A particle in a polyomino of 17 squares

· · A B ·
· C D E ·
F G H I ·
J K L M N
O P · Q ·

A to Q are unit squares. Bound the lowest eigenvalue λ of the continuum −∇² in the lettered region, with ψ = 0 on its walls. Is the five-point finite-difference eigenvalue a bound here?

Bounds are rounded outwards (lower ones down, upper ones up). Gaps and percentages come from the printed bounds.

Enlarging the region lowers λ, so the enclosing 5×5 box gives λ ≥ π²(1/25 + 1/25) ≥ 0.7895. Rounding it into a disc of the same area 17 also lowers it (Faber–Krahn), so λ ≥ 2.4048²π/17 ≥ 1.068. Along a wall-to-wall chord of length ℓ, the kinetic energy is at least π²/ℓ² per unit probability. Summed over the axis-parallel chords through a point, 1/ℓ² is 1/25 + 1/25 = 2/25 in M; 1/25 + 1/16 = 41/400 in I, K and L; 1/16 + 1/16 = 1/8 in G and H; 1/25 + 1/9 = 34/225 in E and J; 1/16 + 1/9 = 25/144 in C, D and F; 1/25 + 1/4 = 29/100 in B; and no less in A, N, O, P and Q. So λ ≥ 2π²/25 ≥ 0.7895.

The inscribed 3×3 rectangle CDEGHIKLM gives λ ≤ 2π²/9 ≤ 2.194. A better trial state mixes the normalized ground states of four rectangles, each extended by zero: u₁ on CDEGHIKLM (3×3, level 2.194), u₂ on ABDEHILM (2×4, level 3.085), u₃ on FGHIJKLM (4×2, level 3.085) and u₄ on FGJKOP (2×3, level 3.565). Where they overlap, (∫uᵢuⱼ, ∫∇uᵢ·∇uⱼ) is (0.722, 1.24) for u₁u₂ and u₁u₃; (0.113, −0.384) for u₁u₄; (0.360, 0.445) for u₂u₃; (0.486, 0.834) for u₃u₄. These are rounded to the safe side, and ψ = 5u₁ + u₂ + u₃ + 2u₄ has ∫ψ² ≥ 50.364 and ∫|∇ψ|² ≤ 96.626, so λ ≤ 1.919.

Hersch's method gives each shared edge its own number p, and adds p∫ψ² over that edge to the energy on one side and −p∫ψ² on the other, which changes nothing in total. Each square then separates into intervals with these Robin coefficients at their ends (∞ at walls), and λ is at least the lowest square's level. The table gives each interval's two coefficients and its ground state, with rounded constants and coordinates measured within the square, and adds up the exact levels, each rounded down.

square | x ends: ground state | y ends: ground state | level ≥
A | (∞, 0.53): sin(1.85x) | (−1.56, ∞): sinh(1.37(1−y)) | 3.421 − 1.881 = 1.540
B | (−0.53, ∞): sin(1.13(1−x)) | (−0.92, ∞): sin(0.486(1−y)) | 1.284 + 0.236 = 1.520
C | (∞, −0.63): sin(1.02x) | (−0.83, ∞): sin(0.702(1−y)) | 1.031 + 0.492 = 1.523
D | (0.63, 0.57): cos(1.04x − 0.54) | (−0.37, 1.56): sin(0.660(1−y) + 0.40) | 1.088 + 0.435 = 1.523
E | (−0.57, ∞): sin(1.09(1−x)) | (−0.26, 0.92): sin(0.586(1−y) + 0.57) | 1.184 + 0.343 = 1.527
F | (∞, −1.32): sinh(1.01x) | (0.04, ∞): sin(1.60(1−y)) | −1.024 + 2.546 = 1.522
G | (1.32, −0.21): sin(0.775x + 0.53) | (0.24, 0.83): cos(0.959y − 0.25) | 0.600 + 0.919 = 1.519
H | (0.21, 0.66): cos(0.879x − 0.23) | (0.43, 0.37): cos(0.865y − 0.46) | 0.772 + 0.748 = 1.520
I | (−0.66, ∞): sin(0.976(1−x)) | (0.34, 0.26): cos(0.755y − 0.42) | 0.953 + 0.569 = 1.522
J | (∞, −0.67): sin(0.963x) | (0.84, −0.04): cos(0.774y − 0.83) | 0.927 + 0.599 = 1.526
K | (0.67, 0.29): cos(0.928x − 0.63) | (1.6, −0.24): sin(0.814y + 0.47) | 0.861 + 0.661 = 1.522
L | (−0.29, 0.41): sin(0.0325(1−x) + 0.079) | (∞, −0.43): sin(1.24y) | 0.001 + 1.527 = 1.528
M | (−0.41, 2.9): sin(0.834(1−x) + 0.28) | (2.9, −0.34): sin(0.909y + 0.30) | 0.695 + 0.826 = 1.521
N | (−2.9, ∞): sinh(2.88(1−x)) | (∞, ∞): sin(πy) | −8.306 + 9.869 = 1.563
O | (∞, −0.62): sin(1.03x) | (∞, −0.84): sin(0.682y) | 1.057 + 0.464 = 1.521
P | (0.62, ∞): sin(1.89(1−x)) | (∞, −1.6): sinh(1.43y) | 3.564 − 2.031 = 1.533
Q | (∞, ∞): sin(πx) | (∞, −2.9): sinh(2.88y) | 9.869 − 8.306 = 1.563

Hence λ ≥ 1.519, set by G. Subdividing tightens this. Each row below uses the optimal p on its grid for the lower bound, and Rayleigh–Ritz with piecewise biquadratic functions for the upper one. Graded parts grow as 1:3:5:… from both ends.

parts per side | numbers p | functions | lower | upper | gap/upper | time
1 | 23 | 47 | 1.523 | 1.671 | 8.9% | 6 ms
2 equal | 114 | 229 | 1.582 | 1.657 | 4.5% | 20 ms
4 equal | 500 | 1001 | 1.616 | 1.651 | 2.1% | 40 ms
8 equal | 2088 | 4177 | 1.633 | 1.649 | 0.97% | 0.1 s
8 graded | 2088 | 4177 | 1.6391 | 1.6472 | 0.49% | 0.1 s
16 graded | 8528 | 17057 | 1.6446 | 1.6470 | 0.15% | 0.9 s

The certificate's 1.519 closes 78% of the gap between Faber–Krahn's 1.068 and the upper bound 1.6470.

On a box, the five-point Laplacian always underestimates λ. On this region it gives, in floating point:

spacing | inner points | eigenvalue | verdict
1/2 | 47 | 1.7124 | too high
1/3 | 121 | 1.6909 | too high
1/4 | 229 | 1.6790 | too high
1/6 | 547 | 1.6668 | too high
1/8 | 1001 | 1.6609 | too high
1/12 | 2317 | 1.6554 | too high
1/16 | 4177 | 1.6528 | too high
1/24 | 9529 | 1.6504 | too high

So it is not a lower bound here.